Slowest relaxation of a stirred mixture of 5 species

N particles react by
A + C ⇌ 2B, k = 2 forward, 1 back
A + D ⇌ A + E, k = 1 forward, 3 back
A + D ⇌ B + C, k = 1 forward, 3 back
A + E ⇌ B + C, k = 1 forward, 1 back
B + D ⇌ 2C, k = 1 forward, 6 back
B + E ⇌ 2C, k = 1 forward, 2 back
2D ⇌ D + E, k = 1 forward, 3 back
2D ⇌ 2E, k = 1 forward, 9 back
at rates k·nn′/N, or k·n(n − 1)/N for like reactants. Bound the master equation's least nonzero decay rate Δ, over all compositions, as N → ∞.

All bounds are rounded outwards (lower ones down, upper ones up). The percentage width comes from the printed bounds.

Write dp/dt = −Hp/N. Detailed balance holds at A:B:C:D:E = 2:2:1:3:1, so H is similar to a sum of positive terms hᵢⱼ, one for each pair of particles. It conserves n(B) + 2n(C) + 3n(D) + 3n(E). Two particles: H = [[2,−2], [−2,2]] on AC,BB; H = [[2,−3,−3], [−1,4,−1], [−1,−1,4]] on AD,AE,BC; H = [[1,0,−12], [0,1,−4], [−1,−1,16]] on BD,BE,CC; H = [[4,−3,−18], [−2,3,0], [−2,0,18]] on DD,DE,EE; and H = 0 on any other pair. So a pair term has norm at most 20.263.

Upper bounds. The fractions obey a′ = −2ac − ad − ae + b² + 4bc, b′ = 4ac + ad + ae − 2b² − 4bc − bd − be + 8c², c′ = −2ac + ad + ae + b² − 4bc + 2bd + 2be − 16c², d′ = −2ad + 3ae + 3bc − bd + 6c² − 3d² + 3de + 18e², e′ = ad − 4ae + bc − be + 2c² + 3d² − 3de − 18e². Near an equilibrium, linear observables are eigenfunctions up to an error of order 1/√N, so each nonzero eigenvalue x of the linearized dynamics is at least Δ. Among the species present, its matrix is minus the Jacobian. For absent species it is instead minus the rate matrix of one such particle in that background, which counts as lost when a reaction leaves two of them. A search for equilibria with low x gave these examples. By composition A:B:C:D:E,
1:0:0:0:0 has [[0,0,0,0,0], [0,0,0,0,0], [0,0,2,0,0], [0,0,0,2,−3], [0,0,0,−1,4]], x²(x − 1)(x − 2)(x − 5) = 0, so Δ ≤ 1.
0:0:0:3:1 has [[4,0,0,0,0], [0,4,0,0,0], [0,0,0,0,0], [0,0,0,15,−45], [0,0,0,−15,45]]/4, x²(x − 1)²(x − 15) = 0, so Δ ≤ 1.
432:72:6:3:1 has [[16,−168,576,432,432], [−28,316,−1536,−360,−360], [8,−128,1344,−576,−576], [3,−15,−288,951,−1341], [1,−5,−96,−447,1845]]/514, x²(257x − 1146)(66049x² − 280130x + 214984) = 0, so Δ ≤ 1.007.
2:2:1:3:1 has [[6,−8,−4,2,2], [−8,16,−16,0,0], [−2,−8,44,−6,−6], [3,0,−18,21,−51], [1,0,−6,−17,55]]/9, x²(x − 8)(81x² − 630x + 976) = 0, so Δ ≤ (35 − √249)/9 ≤ 2.136.
1:2:2:12:4 has [[20,−12,−6,1,1], [−24,32,−28,1,1], [−12,−28,74,−5,−5], [12,6,−30,64,−183], [4,2,−10,−61,186]]/21, x²(21x − 247)(147x² − 903x + 1166) = 0, so Δ ≤ 1.846.

Lower bounds. H² sums products of pair terms that coincide (≥ 0), share one particle (T) or are disjoint (R ≥ 0). If T + tR ≥ κH for n particles and some fixed t, averaging over the n-subsets of N particles gives T + tR(n − 3)/(N − 3) ≥ κH(N − 2)/(n − 2). For large N the left side is at most H², so Δ ≥ κ/(n − 2). For n = 3, κ is the least generalized eigenvalue away from the zero mode. On the worst classes of connected states on which H acts:
AAC,ABB: H = [[4,−2], [−4,2]], T = [[8,−4], [−8,4]], κ = 2
AAD,AAE,ABC,BBB: H = [[4,−6,−3,0], [−2,8,−1,0], [−2,−2,6,−6], [0,0,−2,6]], T = [[14,−36,−9,18], [−12,38,−3,6], [−6,−6,28,−48], [4,4,−16,24]], (κ − 5)(κ² − 5κ − 4) = 0, κ = (5 − √41)/2
ABD,ABE,ACC,BBC: H = [[3,−3,−12,−6], [−1,5,−4,−2], [−1,−1,20,−2], [−1,−1,−4,10]], T = [[7,−3,−36,−18], [−1,9,−12,−6], [−3,−3,136,−44], [−3,−3,−88,68]], (3κ − 5)(κ − 3)(3κ − 28) = 0, κ = 5/3
ACD,ACE,BBD,BBE,BCC: H = [[4,−3,−2,0,−6], [−1,6,0,−2,−2], [−2,0,4,0,−12], [0,−2,0,4,−4], [−1,−1,−2,−2,24]], T = [[11,−9,4,18,−108], [−3,17,6,−8,−36], [4,18,10,0,−120], [6,−8,0,10,−40], [−18,−18,−20,−20,304]], (12κ² − 47κ + 2)(4κ² − 51κ − 10) = 0, κ = (51 − √2761)/8
ADD,ADE,AEE,BCD,BCE,CCC: H = [[8,−6,−18,−3,0,0], [−4,9,−6,−1,−3,0], [−2,−1,26,0,−1,0], [−2,−1,0,5,0,−36], [0,−1,−2,0,5,−12], [0,0,0,−1,−1,48]], T = [[52,−45,−180,−18,36,108], [−30,70,−138,3,−21,72], [−20,−23,320,7,−23,12], [−12,3,42,35,27,−1296], [8,−7,−46,9,17,−432], [2,2,2,−36,−36,1536]], (κ² − 33κ + 28)(875κ³ − 17805κ² + 80562κ + 33740) = 0, κ = −0.3854
BDD,BDE,BEE,CCD,CCE: H = [[6,−3,−18,−12,0], [−2,5,0,−4,−12], [−2,0,20,0,−4], [−2,−1,0,16,0], [0,−1,−2,0,16]], T = [[18,−12,−72,−48,108], [−8,14,0,8,−48], [−8,0,74,24,−76], [−8,2,36,12,12], [6,−4,−38,4,4]], (κ − 1)(23κ³ − 118κ² − 239κ + 1198) = 0, κ = −3.201
CDD,CDE,CEE: H = [[4,−3,−18], [−2,3,0], [−2,0,18]], T = [[0,0,0], [0,0,0], [0,0,0]], κ² = 0, κ = 0
That proves nothing.
For n = 4, t = 1, κ is the least generalized eigenvalue away from the zero mode. On the worst classes of connected states on which H acts:
AAAD,AAAE,AABC,ABBB: H = [[6,−9,−3,0], [−3,12,−1,0], [−3,−3,8,−6], [0,0,−4,6]], T + R = [[42,−108,−18,18], [−36,114,−6,6], [−18,−18,64,−60], [12,12,−40,36]], (κ − 10)(κ² − 8κ − 4) = 0, κ = 4 − 2√5
the 9 states connected to AADD: κ = 0.4645
the 8 states connected to ABDD: κ = 2.708
the 9 states connected to ACDD: κ = 0.3484
the 9 states connected to ADDD: κ = (35 − √993)/2
BDDD,BDDE,BDEE,BEEE,CCDD,CCDE,CCEE: H = [[15,−6,−18,0,−12,0,0], [−6,13,−6,−54,−4,−12,0], [−6,−2,27,0,0,−4,−12], [0,−2,0,57,0,0,−4], [−3,−1,0,0,20,−3,−18], [0,−2,−2,0,−2,19,0], [0,0,−1,−3,−2,0,34]], T + R = [[192,−90,−324,324,−192,180,432], [−90,234,−126,−2592,32,−144,360], [−108,−42,456,0,112,−92,−528], [12,−96,0,2274,16,24,−296], [−48,8,84,108,152,−84,−576], [30,−24,−46,108,−56,112,24], [12,10,−44,−222,−64,4,584]], κ = 2
That proves nothing.

Lower bounds on Δ as n grows. Knabe's version uses only the n-particle gap ε and the pair term's norm, and the other columns are κ/(n − 2):
n | largest matrix | gap ε of H ≥ | Knabe (ε − 20.263)/(n − 2) | t = 0 | t = 1 | t = 100 | seconds
3 | 6 | 3 | none | fails (≈ −3.2) | fails (≈ −3.2) | fails (≈ −3.2) | 0.04
4 | 9 | 4.227 | none | fails (≈ −0.48) | fails (≈ −0.24) | fails (≈ −0.24) | 0.05
5 | 15 | 4.708 | none | none | none | none | 0.06
7 | 29 | 6 | none | 0.254 | 0.254 | 0.254 | 0.2
10 | 66 | 8.321 | none | 0.445 | 0.445 | 0.445 | 0.5
15 | 178 | 12.63 | none | 0.603 | 0.603 | 0.603 | 2

So 0.603 ≤ Δ ≤ 1, a width of 40% of the upper bound. A worst state (uncertified) at n = 15, t = 100 has mean composition 92:2:<1:4:2%, against 100:0:0:0:0% for the nearest tied best equilibrium above.